Critical couplings of the Gaussian shell of radius 4, from Birman–Schwinger traces

In the continuum in three dimensions, H = −∇² − g v(r) (ħ = 1, mass ½), with v(r) = e^(−(r − 4)²). Bound states with ℓ = 3 appear at couplings g₁ < g₂ < …. Bound the first two from the sums Tₙ = Σⱼ gⱼ⁻ⁿ, then repeat for ℓ = 4 and for ℓ = 5.

Bounds are rounded outwards (lower ones down, upper ones up). Percentages come from the printed numbers.

At zero energy the radial function is r³f, with f″ + 8f′/r = −g v f and f(0) = 1. It decays when the Jost function D(g) = f(∞) vanishes. Expanding f = Σ(−g)ⁿfₙ gives f₀ = 1 and fₙ₊₁(r) = ∫₀^r s v(s) [1 − (s/r)⁷] fₙ(s) ds/7, and these nested integrals were enclosed with piecewise Taylor polynomials in 0.4 s. With D = Σ(−g)ⁿdₙ:

d₁ = ∫ r v dr/7 ≈ 1.012831
d₂ ≈ 0.3178792, d₃ ≈ 0.04792042, d₄ ≈ 0.004225111, d₅ ≈ 0.0002439881, d₆ ≈ 9.933729×10⁻⁶

Decimals are shown rounded, and later steps use unrounded values. D is the determinant Π(1 − g/gⱼ) of a positive kernel, so T₁ = d₁, T₂ = d₁T₁ − 2d₂, and so on by Newton's identities:

T₂ ≈ 1.0258262 − 0.6357584 ≈ 0.3900678
T₃ ≈ 0.395072635 − 0.321957840 + 0.143761254 ≈ 0.2168760
T₄ ≈ 0.2196587 − 0.1239944 + 0.04853527 − 0.01690044 ≈ 0.1272991
T₅ ≈ 0.07562493, T₆ ≈ 0.04506173

Positivity means Tₙ^(−1/n) < g₁ < Tₙ₋₁/Tₙ. By Bonferroni's inequalities, the first zero of D cut off at order n is a lower bound for odd n and an upper one for even n. A validated node count gives 1.6764611 < g₁ < 1.6764612, and brackets give each printed bound's relative error, from the middle of that interval.

n | Tₙ^(−1/n) | Tₙ₋₁/Tₙ | zero at order n
1 | 0.98 (42%) | none | 0.98 (42%)
2 | 1.601 (4.5%) | 2.60 (55%) | none
3 | 1.664 (0.74%) | 1.80 (7.4%) | 1.591 (5.1%)
4 | 1.6741 (0.14%) | 1.704 (1.6%) | 1.688 (0.69%)
5 | 1.67597 (0.029%) | 1.6833 (0.41%) | 1.67571 (0.045%)
6 | 1.67635 (0.0066%) | 1.6783 (0.11%) | 1.676500 (0.0023%)

Four traces also define a 2×2 Ritz problem, (T₁ − gT₂)(T₃ − gT₄) = (T₂ − gT₃)², or g² − 16.92174g + 25.76492 = 0. Its roots G₁ ≈ 1.6917 and G₂ ≈ 15.23002 give g₁ ≤ 1.692, 1.8 times closer than T₃/T₄, and g₂ ≤ 15.24. Taking G₂⁻⁴ ≈ 0.0000186 out of T₄ raises that trace's bound from 1.674147 to g₁ ≥ 1.674208, which removes 2.6% of its error. Taking G₁⁻² ≈ 0.34942 out of T₂ gives g₂ ≥ 4.95, which is 20% below the node count's g₂ ≈ 6.2135.

For ℓ = 4, the kernel is [1 − (s/r)⁹]/9:
d₁ = ∫ r v dr/9 ≈ 0.7877573
d₂ ≈ 0.2120022, d₃ ≈ 0.02869138, d₄ ≈ 0.002330790
T₂ ≈ 0.6205615 − 0.4240044 ≈ 0.1965571
T₃ ≈ 0.15483929 − 0.16700627 + 0.08607414 ≈ 0.07390716
T₄ ≈ 0.058220903 − 0.041670540 + 0.022601843 − 0.009323158 ≈ 0.02982905
Then g² − 22.38051g + 48.86253 = 0, so 2.4063 ≤ g₁ ≤ 2.452 and, from T₂, 5.75 ≤ g₂ ≤ 20.0.

For ℓ = 5, the kernel is [1 − (s/r)¹¹]/11:
d₁ = ∫ r v dr/11 ≈ 0.6445287
d₂ ≈ 0.1515604, d₃ ≈ 0.01857264, d₄ ≈ 0.001396274
T₂ ≈ 0.4154172 − 0.3031208 ≈ 0.1122964
T₃ ≈ 0.072378237 − 0.097685033 + 0.055717915 ≈ 0.03041112
T₄ ≈ 0.01960084 − 0.01701969 + 0.01197060 − 0.005585095 ≈ 0.008966655
Then g² − 28.80133g + 85.15821 = 0, so 3.249 ≤ g₁ ≤ 3.346 and, from T₂, 6.60 ≤ g₂ ≤ 25.5.

In these two cases node counts give g₁ ≈ 2.4132 and 3.2660, and g₂ ≈ 7.4589 and 8.8209, so g₂/g₁ goes from 3.71 to 3.09 and 2.70. Bargmann's 1/T₁ now falls short of g₁ by 47% and 52%, and T₂^(−1/2) by 6.5% and 8.6%. Since 3.346 < 4.95, the first ℓ = 5 level binds before the second ℓ = 3 level.